Is there a complete gap above band 3 of a hexagonal lattice with plane group p6?

An atom in the infinite continuum has H = −∇² + V with

V = −2 [cos 2x + cos 2y + cos(2x − 2y)] − 1.5 [cos(3x − y) + cos(2x − 3y) + cos(x + 2y)] + 2 [cos(3x − 2y) + cos(2x + y) + cos(x − 3y)].

The coordinates are the phases bᵢ·r of the cell's reciprocal basis, so ∇² = ∂x² + ∂x∂y + ∂y², with energies in units of ħ²b₁²/2m. Reciprocal vectors G = (h, j) have integer entries, and |G|² = h² + hj + j². Bound Δ = min E₄(k) − max E₃(k), over the whole Brillouin zone of the primitive cell.

Bounds are rounded outwards (lower ones down, upper ones up), and squared distances are rounded up. Percentages and bounds on Δ come from the printed numbers, unless marked “before rounding” or “by slope”.

Term by term V ≥ −(2×3 + 1.5×3 + 2×3) = −16.5, and subdividing the cell proves V ≥ v = −7.97. Treated as separate oscillators (uncertified), the wells give no gap above band 3, to the digits shown.

well at (in units of π) | per primitive cell | V | curvatures κ | quanta √(2κ) | lowest level
(0.17, 0.93) | 6 | −7.97 | 15.7, 31.5 | 5.60, 7.94 | −1.20
(0, 0) | 1 | −4.50 | 6.75, 6.75 | 3.67, 3.67 | −0.83

Symmetry and time reversal leave 1/6 of the zone, a triangle with corners Γ = (0, 0), K′ = (2/3, −1/3) and K = (1/3, 1/3), where |k|² ≤ 1/3. Plane waves up to a cutoff give upper bounds. On the rest H(k) ≥ d(G) = (|G| − |k|max)² − 7.97. If every d exceeds −1.1, subtracting Σ V|G⟩⟨G|V/(d + 1.1) over them (Schur) gives a lower matrix, whose levels below −1.1 are lower bounds at every k. Where a coarse search puts the edges, the two matrices give:

G² up to | waves | least d | E₃ at Γ | E₄ at K′
3 | 13 | (√4 − 0.577)² − 7.97 ≈ −5.9 | ≤ −0.80, no lower bound | ≤ 0.34, no lower bound
4 | 19 | (√7 − 0.577)² − 7.97 ≈ −3.7 | ≤ −1.68, no lower bound | ≤ −0.74, no lower bound
13 | 55 | (√16 − 0.577)² − 7.97 ≈ 3.7 | [−3.03, −2.64] | [−1.51, −1.18]
27 | 97 | (√28 − 0.577)² − 7.97 ≈ 14.3 | [−2.777, −2.747] | [−1.241, −1.227]
49 | 187 | (√52 − 0.577)² − 7.97 ≈ 36.0 | [−2.76305, −2.76285] | [−1.23551, −1.23539]

With 187 waves, the symmetry points and corners show that Δ ≤ −1.23 + 2.77 = 1.54:

k | levels for V = 0 | lower bands, roughly | E₃ | E₄
Γ | 0, 1 (×6) | −2.8, −2.8 | [−2.77, −2.76] | [−1.16, −1.15]
M = (1/2, 0) | 1/4 (×2), 3/4 (×2) | −2.8, −2.8 | [−2.77, −2.76] | [−1.23, −1.22]
K′ | 1/3 (×3), 4/3 (×3) | −2.8, −2.8 | [−2.77, −2.76] | [−1.24, −1.23]

In between, use that H(k) − |k|² is affine in k. Cut the domain into six cells and freeze the three lowest states of each centre. Their top Ritz value is at least E₃ and convex in k, so the corners prove E₃ ≤ −2.72:

corners | top Ritz value there
Γ, (1/3, −1/6), (1/6, 1/6) | −2.73, −2.73, −2.73
(1/6, 1/6), (1/3, −1/6), (1/3, 1/12) | −2.74, −2.72, −2.75
(1/6, 1/6), (1/3, 1/12), K | −2.74, −2.75, −2.73
(1/3, −1/6), (1/2, 0), (1/3, 1/12) | −2.72, −2.74, −2.75
(1/3, −1/6), K′, (1/2, 0) | −2.73, −2.73, −2.73
(1/3, 1/12), (1/2, 0), K | −2.75, −2.74, −2.73

For E₄, cut the domain afresh, and in each cell add to the lower matrix a large multiple of the projector on the centre's three lowest states. That has rank three, so the least eigenvalue μ is still at most E₄. For any point c, μ − |k − c|² is concave in k, so its least value at the corners bounds the whole cell. With rounded entries this gives E₄ ≥ −1.27:

corners | μ there | c | squared distance to c | least difference
Γ, (1/3, −1/6), (1/6, 1/6) | −1.17, −1.21, −1.22 | (0.24, 0.02) | 0.07, 0.03, 0.02 | −1.24
(1/6, 1/6), (1/3, −1/6), (1/3, 1/12) | −1.21, −1.22, −1.23 | (0.33, −0.02) | 0.04, 0.03, 0.02 | −1.25
(1/6, 1/6), (1/3, 1/12), K | −1.21, −1.23, −1.25 | (0.33, 0.25) | 0.05, 0.03, 0.01 | −1.26
(1/3, −1/6), (1/2, 0), (1/3, 1/12) | −1.22, −1.24, −1.23 | (0.44, −0.06) | 0.04, 0.02, 0.02 | −1.26
(1/3, −1/6), K′, (1/2, 0) | −1.22, −1.25, −1.24 | (0.56, −0.19) | 0.05, 0.02, 0.03 | −1.27
(1/3, 1/12), (1/2, 0), K | −1.23, −1.24, −1.25 | (0.41, 0.19) | 0.03, 0.03, 0.02 | −1.27

Conversely, E₃ ≥ −2.76305 at Γ and E₄ ≤ −1.23539 at K′, so Δ ≤ 1.52766. The slack is the distance to that, as a share of its size. Now bisect the worst cell repeatedly, each half keeping its parent's bound if that is better. Here the corner values and distances aren't rounded. For comparison, the last column uses only that √(E + 7.97) has slope at most 1 in k, with at least as many cells.

cells | max E₃ ≤ | min E₄ ≥ | Δ ≥ | slack | time | Δ ≥, by slope
1 + 1 | −2.63 | −1.37 | 1.26 | 18% | 31 ms | −1.71
6 + 6 | −2.728 | −1.262 | 1.466 | 4.0% | 0.2 s | −0.16
24 + 24 | −2.754 | −1.238 | 1.516 | 0.76% | 0.9 s | 0.68
100 + 100 | −2.7607 | −1.2356 | 1.5251 | 0.17% | 3.9 s | 1.10
400 + 100 | −2.76238 | −1.23551 | 1.52687 | 0.052% | 6.5 s | 1.32
1600 + 100 | −2.76283 | −1.23551 | 1.52732 | 0.022% | 18 s | 1.42

So 1.52732 ≤ Δ ≤ 1.52766, and the gap is complete. Before rounding, the cutoff's uncertainty in the two levels behind the upper bound makes up 93% of this interval. Discarding the cells whose bounds rule them out puts the minimum within 0.037 of K′, up to symmetry.

The same proof at other depths gives:

V scaled by | max E₃ | min E₄ | Δ
0.25 | [0.45, 0.46] | [0.49, 0.50] | [0.03, 0.05]
0.5 | [−0.46, −0.45] | [−0.02, 0.00] | [0.43, 0.46]
0.75 | [−1.56, −1.55] | [−0.57, −0.56] | [0.98, 1.00]
1 | [−2.76305, −2.76283] | [−1.23551, −1.23539] | [1.52732, 1.52766]